Is there a bond in the 8kδ state of LiH³⁺?

An electron in ℝ³ has H = −½Δ − 3/r_A − 1/r_B in atomic units, with A and B fixed R apart. In ξ = (r_A+r_B)/R and η = (r_B−r_A)/R, the level that becomes 8k in the united atom, 8kδ, has axial angular momentum m = 2, no node in ξ and 5 nodes in η. With its energy E(R), does W = E + 3/R have a well, or dip under its limit at infinite R?

Bounds are rounded outwards (lower ones down, upper ones up), with the well's depth rounded down and distances after "good to" up. The percentage comes from the printed numbers.

The levels 3dδ, 4fδ, … differ only in η nodes and never cross. At large R the first 5 go to A's n = 3 to 7, so 8kδ ends at −9/128 on A, with n = 8 and parabolic numbers n₁ = 0, n₂ = 5. There W ≈ −9/128 + 2/R − 20/R² − 928/(3R³) (uncertified), which repels at long range through the charges 1 and 2 of the fragments.

With E = −2p²/R², 2r_Ar_B(H−E) is the sum of X = −∂(ξ²−1)∂ + 4/(ξ²−1) + p²(ξ²−1) − 4Rξ on ξ > 1 and Y = −∂(1−η²)∂ + 4/(1−η²) + p²(1−η²) − 2Rη on |η| < 1. X's lowest eigenvalue α and Y's sixth β grow with p and cancel at the level, so 8kδ lies above a trial energy exactly when α + β > 0 there. On Laguerre and Legendre series, X and Y are diagonal plus a sum of squares. Dropping the squares beyond a cut gives exact floors under α and β, and zeroing the coefficients beyond it gives ceilings.
An uncertified scan of the curve suggests three distances, and their energies the trial value W = −0.0556, where p² = 1.5R + 0.0278R²:
R = 40, p² ≈ 104.48: α ≥ −123 and β ≥ 125, so α + β ≥ 2.
R = 50, p² ≈ 144.50: α ≤ −152.76 and β ≤ 152.69, so α + β ≤ −0.07.
R = 60, p² ≈ 190.08: α ≥ −183.26 and β ≥ 183.31, so α + β ≥ 0.05.
So W is under −0.0556 at 50 but above it at 40 and 60, and has a minimum between. Shorter cuts at N Laguerre and L Legendre terms show how many that takes:
N | L | W(40) ≥ | W(50) ≤ | W(60) ≥ | well? | time
2 | 11 | −0.06244 | −0.04929 | −0.15632 | undecided | 10 ms
2 | 13 | −0.05914 | −0.05478 | −0.10369 | undecided | 10 ms
2 | 15 | −0.05622 | −0.05547 | −0.05859 | undecided | 10 ms
3 | 15 | −0.05250 | −0.05566 | −0.05559 | yes | 10 ms
3 | 17 | −0.05216 | −0.05568 | −0.05559 | yes | 10 ms
4 | 17 | −0.05209 | −0.05569 | −0.05555 | yes | 10 ms

Closer triples narrow it. W(50) is at least 5.0×10⁻⁵ under W(48) and 2.2×10⁻⁵ under W(52). W(50) is at least 1.8×10⁻⁷ under W(49.8) and 4.5×10⁻⁷ under W(50.2). W(49.96) is at least 1.2×10⁻⁹ under W(49.94) and 5.2×10⁻⁹ under W(49.98). So a minimum lies within 0.02 of 49.96, where W ≤ −0.055694.

Here are more enclosures along 8kδ. The kinetic energy T, and W's slope, which the virial theorem gives as −(W+T)/R from unrounded values, are uncertified.
R | E | W + 9/128 | T | slope
30 | [−0.1374, −0.1373] | [0.0329, 0.0331] | 0.113 | −0.0025
40 | [−0.12708, −0.12707] | [0.01823, 0.01825] | 0.0843 | −0.00081
50 | [−0.11570, −0.11569] | [0.01461, 0.01463] | 0.0557 | 7.5×10⁻⁷
62 | [−0.10392, −0.10391] | [0.01477, 0.01479] | 0.0551 | 7.1×10⁻⁶
77.5 | [−0.09421, −0.09420] | [0.01481, 0.01483] | 0.0555 | 5×10⁻⁹
120 | [−0.08053, −0.08052] | [0.01478, 0.01480] | 0.0556 | −5.7×10⁻⁷

To cover the gaps between these points, note that the product RE falls as R grows, with slope −T. So a floor under E at R keeps W ≥ −0.05585 inwards as far as (RE + 3)/(−0.05585):
E(77.5) ≥ −0.09421 gives RW ≥ −4.301275, good to 77.02.
E(77.02) ≥ −0.09445 gives RW ≥ −4.274539, good to 76.54.
E(76.54) ≥ −0.0947 gives RW ≥ −4.248338, good to 76.07.
E(76.07) ≥ −0.09494 gives RW ≥ −4.2220858, good to 75.6.
E(75.6) ≥ −0.09518 gives RW ≥ −4.195608, good to 75.13.
E(75.13) ≥ −0.09543 gives RW ≥ −4.1696559, good to 74.66.
E(74.66) ≥ −0.09568 gives RW ≥ −4.1434688, good to 74.19.
E(74.19) ≥ −0.09594 gives RW ≥ −4.1177886, good to 73.73.
E(73.73) ≥ −0.09619 gives RW ≥ −4.0920887, good to 73.27.
E(73.27) ≥ −0.09645 gives RW ≥ −4.0668915, good to 72.82.
In all, 127 steps reach 0, the shortest 0.13 long at R = 50.9. W ≥ −0.05573 takes 272 steps (3.2 s). W ≥ −0.0557 takes 623 steps (6.9 s).

So the least W for R ≤ 77.5 is in [−0.0557, −0.055694], a gap of 3.0% of the depth 0.000198 that comes next. Leaving the well outwards costs at least 0.000198 hartree, as W(77.5) ≥ −0.055496. Its bottom is at least 0.014 above −9/128, so this well is only metastable.